Barta's bound for the Heisenberg model on a polyhedron of 14 quadrilaterals and 2 hexagons

For 20 spins 1/2, H = Σ Sᵢ·Sⱼ over 34 bonds: the path 1–2–…–20, 1–6, 1–8, 2–15, 3–16, 4–17, 5–10, 7–10, 8–13, 8–15, 9–12, 10–17, 11–18, 14–19, 15–20, 17–20. Bound the lowest energy E with total Sᶻ = 0, and the step from E to the lowest energy with Sᶻ = 1.

Bounds are rounded outwards (lower ones down, upper ones up) unless marked “about”. Errors and the step's range come from the printed bounds.

Rotating the sublattice {1,3,5,7,9,11,13,15,17,19} by π about z (Marshall) makes every exchange element −1/2, so E ≥ min Hψ/ψ for any ψ > 0 on the 184,756 configurations with 10 spins down. By Lieb–Mattis the ground state has spin (10 − 10)/2 = 0, so E is its energy. If a counts antiparallel bonds, ψ = 1 has Hψ/ψ = 8.5 − a. As a is at most 34 and averages 34×2×10×10/(20×19) = 340/19, −25.5 ≤ E ≤ −9.394.

Take ψ = tᵃ with t = 1.26. Exchanging an antiparallel bond's spins adds −½t^(the change in a) to the diagonal energy. The worst configuration at each a:
a | configurations | down spins of the worst | Hψ/ψ
34 | 2 | {1,3,5,7,9,11,13,15,17,19} | −8.5 − ½(16t⁻⁴ + 16t⁻⁶ + 2t⁻⁸) ≥ −13.831
30 | 32 | {1,3,4,7,9,11,13,15,17,19} | −6.5 − ½(t⁴ + 4t⁻² + 16t⁻⁴ + 8t⁻⁶ + t⁻⁸) ≥ −13.273
28 | 188 | {2,4,6,8,10,12,14,15,16,18} | −5.5 − ½(t⁶ + 1 + 6t⁻² + 15t⁻⁴ + 5t⁻⁶) ≥ −13.491
26 | 916 | {1,3,5,7,9,10,11,13,15,19} | −4.5 − ½(t⁸ + 2 + 8t⁻² + 10t⁻⁴ + 4t⁻⁶ + t⁻⁸) ≥ −13.759
24 | 5052 | {2,4,6,7,10,12,14,15,16,18} | −3.5 − ½(3t⁴ + 4 + 8t⁻² + 9t⁻⁴) ≥ −13.586
22 | 16,406 | {2,3,5,7,9,10,11,13,15,19} | −2.5 − ½(t⁸ + t⁴ + 6 + 8t⁻² + 6t⁻⁴) ≥ −13.647
20 | 38,436 | {2,4,6,7,11,12,14,15,16,18} | −1.5 − ½(3t⁴ + 3t² + 9 + 4t⁻² + t⁻⁴) ≥ −13.621
18 | 54,806 | {2,5,6,9,10,11,14,15,16,19} | −0.5 − ½(4t⁴ + 4t² + 10) ≥ −13.717
16 | 43,668 | {2,3,5,7…11,14,15} | 0.5 − ½(t⁸ + t⁴ + 8t² + 6) ≥ −13.288
14 | 19,400 | {2,3,5,9,10,11,12,14,15,16} | 1.5 − ½(8t⁴ + 4t² + 2) ≥ −12.758
12 | 4976 | {1…6,12,13,14,19} | 2.5 − ½(2t⁶ + 6t⁴ + 4t²) ≥ −12.239
10 | 828 | {1,2,3,4,8,9,12,13,14,15} | 3.5 − ½(2t⁶ + 5t⁴ + 3t²) ≥ −9.185
8 | 44 | {1,2,3,6,7,8,13,14,15,16} | 4.5 − ½(4t⁶ + 4t⁴) ≥ −8.544
6 | 2 | {1,5…13} | 5.5 − ½(2t⁸ + 4t⁴) ≥ −5.894
So E ≥ −13.831. Raising t worsens the row a = 26, and lowering it a = 34. Numerically, those values of a hold 15% and 9.4% of the true state's weight.

For comparison, H is the sum of the stars of 3 and 5 bonds around {1,3,5,7,9,11,13,15,17,19}, with the minima −(3 + 2)/4 and −(5 + 2)/4, so E ≥ −8×1.25 − 2×1.75 = −13.5.

The eigenvector certifies −12.22637 ≤ E ≤ −12.22636. Barta's and Rayleigh's bounds, each optimized, with parameters counted after symmetry and errors relative to that upper end:
  tᵃ (1 parameter, 0.6 s): −13.778 (13%) and −11.809 (3.4%)
  a factor per bond (6 parameters, 0.8 s): −13.443 (10%) and −11.927 (2.4%)
  + pairs at distance 2 (16 parameters, 1 s): −13.225 (8.2%) and −12.040 (1.5%)
  + all pairs (32 parameters, 2 s): −12.906 (5.6%) and −12.100 (1.0%)
Rayleigh's best t is about 1.351, and at its unrounded value Barta's bound is about −17.8.

With 9 spins down, such functions give [−12.597, −11.789]. So by them alone the singlet–triplet gap lies between −12.597 + 12.1 = −0.497 and −11.789 + 12.906 = 1.117, which doesn't even show its sign. That sector's eigenvector certifies [−11.85555, −11.85554], and the two eigenvectors narrow the difference to [0.37081, 0.37083].